Pairing of 23 active protons in orbits of a spherical Nilsson potential: quasi-spin bounds

Above a frozen core, the model keeps five levels (0f5/2, 1p3/2, 1p1/2, 0g9/2, 0g7/2) at ε = 0, 0.4, 1.9, 3.3, 7.6 MeV, with room for 3, 2, 1, 5, 4 time-reversed pairs. Of the 23 protons, one in 0g7/2 stays unpaired (seniority 1), and its fixed energy 7.6 is left out. With p_j pairs in level j, and S₊ = Σ S_j₊ creating a pair in any state,
H = 0.8 p₂ + 3.8 p₃ + 6.6 p₄ + 15.2 p₅ − G S₊S₋, G = 0.5 MeV.
Bound the lowest energy E in this sector.

Bounds are rounded outwards (lower ones down, upper ones up), and the terms that go into them to the safe side. Gaps come from the printed numbers, unless stated otherwise.

Blocking leaves Ω = 3, 2, 1, 5, 3 places for 11 pairs. The levels are quasi-spins 3/2, 1, 1/2, 5/2, 3/2, with S_j₊S_j₋ = p_j(Ω_j − p_j + 1). The Fermi sea p = (3, 2, 1, 5, 0) gives E ≤ 38.4 − 0.5·(3·1 + 2·1 + 1·1 + 5·1) = 32.9. The total quasi-spin is ≤ 7, so its Casimir gives S₊S₋ ≤ 11·4 = 44 and E ≥ 38.4 − 0.5·44 = 16.4. The state φ that attains 44 fills each level to 11/14, and has energy (11/14)·84 − 22 ≤ 44.000.

Pair vibrations (RPA). Close the lowest four levels, with eleven pairs and energy 38.4. Let b = S_j₋/√Ω_j above and S_j₊/√Ω_j below. Then b†b is at most the number of excitations and [b, b†] ≤ 1, so Bogoliubov's sum of squares for true bosons, if stable, still bounds H from below. Give the bosons the coupling 0.41, and bound the other 0.09 of G by the Casimir. The modes solve
3/z + 2/(z − 0.8) + 1/(z − 3.8) + 5/(z − 6.6) + 3/(15.2 − z) = 1/0.41.
At z = 11.1415 the left side is at most 0.269264 + 0.193396 + 0.136212 + 1.100958 + 0.739190 < 1/0.41, so this chemical potential is stable, and the roots below that are ≤ 0.3739, 1.7738, 4.1467 and 11.1415. Their shifts from the closed levels give the zero-point energy, so E ≥ 38.4 − (0.3739 − 0) − (1.7738 − 0.8) − (4.1467 − 3.8) − (11.1415 − 6.6) − 0.09·44 ≥ 28.204.

Barta. No off-diagonal element of H is positive, so E is at least the least local energy Hψ/ψ of any ψ > 0. With the amplitude Π x_j^p_j on each placement of the 11 pairs, Hψ/ψ = Σ 2ε_j p_j − G[11 + (Σ p_j/x_j)(Σ (Ω_j − p_j) x_j)]. For x = 1, 0.954, 0.788, 0.628, 0.142, the five lowest of the 29 fillings p and the highest are
(3, 2, 1, 2, 3): 64.2 − 0.5·(11 + 30.677·1.884) ≥ 29.802
(3, 2, 0, 3, 3): 67 − 0.5·(11 + 31.0003·2.044) ≥ 29.817
(0, 2, 1, 5, 3): 84 − 0.5·(11 + 32.4541·3) ≥ 29.818
(1, 2, 0, 5, 3): 80.2 − 0.5·(11 + 32.185·2.788) ≥ 29.834
(1, 1, 1, 5, 3): 83.2 − 0.5·(11 + 32.4058·2.954) ≥ 29.836
(2, 2, 1, 5, 1): 53.6 − 0.5·(11 + 20.3696·1.284) ≥ 35.022
So E ≥ 29.802.

Two-level pieces. Write H as a sum of four pieces, each with one step of the spectrum and a share of G, so that E is at least the sum of their minima. With q pairs above level k, a piece is tridiagonal in q, for two quasi-spins that Perron–Frobenius makes maximal.
k | piece | quasi-spins | q | lowest ≥
1 | 0.8 q − 0.0005 S₊S₋ | 3/2, 11/2 | 8 to 11 | 6.3824
2 | 3 q − 0.0005 S₊S₋ | 5/2, 9/2 | 6 to 9 | 17.9854
3 | 2.8 q − 0.013 S₊S₋ | 3, 4 | 5 to 8 | 13.6554
4 | 8.6 q − 0.486 S₊S₋ | 11/2, 3/2 | 0 to 3 | −7.8420
Piece 1 has diagonal (6.3825, 7.1845, 7.9885, 8.7945) and off-diagonal −0.0005·(9, √80, √33). Shifted by −6.3824, its pivots are 0.000100, 0.600, 1.61, 2.4 > 0.
Piece 2 has diagonal (17.9855, 20.9855, 23.9875, 26.9915) and off-diagonal −0.0005·(√105, √128, 9). Shifted by −17.9854, its pivots are 0.000100, 2.74, 6.00, 9.0 > 0.
Piece 3 has diagonal (13.662, 16.436, 19.262, 22.14) and off-diagonal −0.013·(√108, √140, √96). Shifted by −13.6554, its pivots are 0.00660, 0.0151, 4.04, 8.5 > 0.
Summing all four, E ≥ 30.181.

Cauchy–Schwarz. Here the hole ordering S₊S₋ = S₋S₊ + 8 does better. With weights w = 0.1068, 0.0755, 0.0488, 0.3358, 0.4331 of sum 1, S₋S₊ ≤ Σ S_j₋S_j₊/w_j, so H ≥ Σ f_j(p_j) − 4 with convex f_j:
f₁ = −(0.5/0.1068)(p + 1)(3 − p), increments −4.682, 4.682, 14.045
f₂ = 0.8 p − (0.5/0.0755)(p + 1)(2 − p), increments 0.800, 14.045
f₃ = 3.8 p − (0.5/0.0488)(p + 1)(1 − p), increments 14.046
f₄ = 6.6 p − (0.5/0.3358)(p + 1)(5 − p), increments 2.133, 5.111, 8.089, 11.067, 14.045
f₅ = 15.2 p − (0.5/0.4331)(p + 1)(3 − p), increments 14.046, 16.354, 18.663
The 11 smallest increments end at 14.046 (next: 14.046) and give p = (3, 2, 0, 5, 1), so E ≥ 0 + 1.6 − 10.246 + 33 + 10.5821 − 4 ≥ 30.936.

The projected BCS state (S₁₊ + 0.95 S₂₊ + 0.75 S₃₊ + 0.57 S₄₊ + 0.075 S₅₊)¹¹|blocked⟩/11! has a squared norm of about 0.00232, the t¹¹ coefficient of (1 + t)³ (1 + 0.9025 t)² (1 + 0.5625 t) (1 + 0.3249 t)⁵ (1 + 0.005625 t)³. It has ⟨p⟩ ≈ 2.96, 1.97, 0.976, 4.79, 0.301 and, from unrounded values, Σ 2ε_j⟨p_j⟩ ≤ 41.4948 and ⟨S₊S₋⟩ ≥ 20.37397, so E ≤ 41.4948 − 0.5·20.37397 ≤ 31.3079. Barta's least and greatest local energies Hψ/ψ for a converged ψ > 0 (29 components, 10 ms) give 31.2559 ≤ E ≤ 31.2560, with ⟨p⟩ ≈ 2.96, 1.97, 0.975, 4.78, 0.317. That upper bound is a gain of 1.644 MeV on the sea, of which this projected state misses 3.2%.

The column G = 0.5 gives the gap from each lower bound above to 31.2560, as a share of that gain. The other two use their own gains, and retuned, unrounded bounds.
method | G = 0.125 | G = 0.5 | G = 2 | time
Casimir | 7439% | 904% | 60% | <1 ms
bosons | 3.5% | 186% | 31% | 0.1 s
Barta | 182% | 88% | 1.6% | 60 ms
two-level pieces | 34% | 65% | 3.1% | 0.2 s
Cauchy–Schwarz | 0.11% | 19% | 30% | 50 ms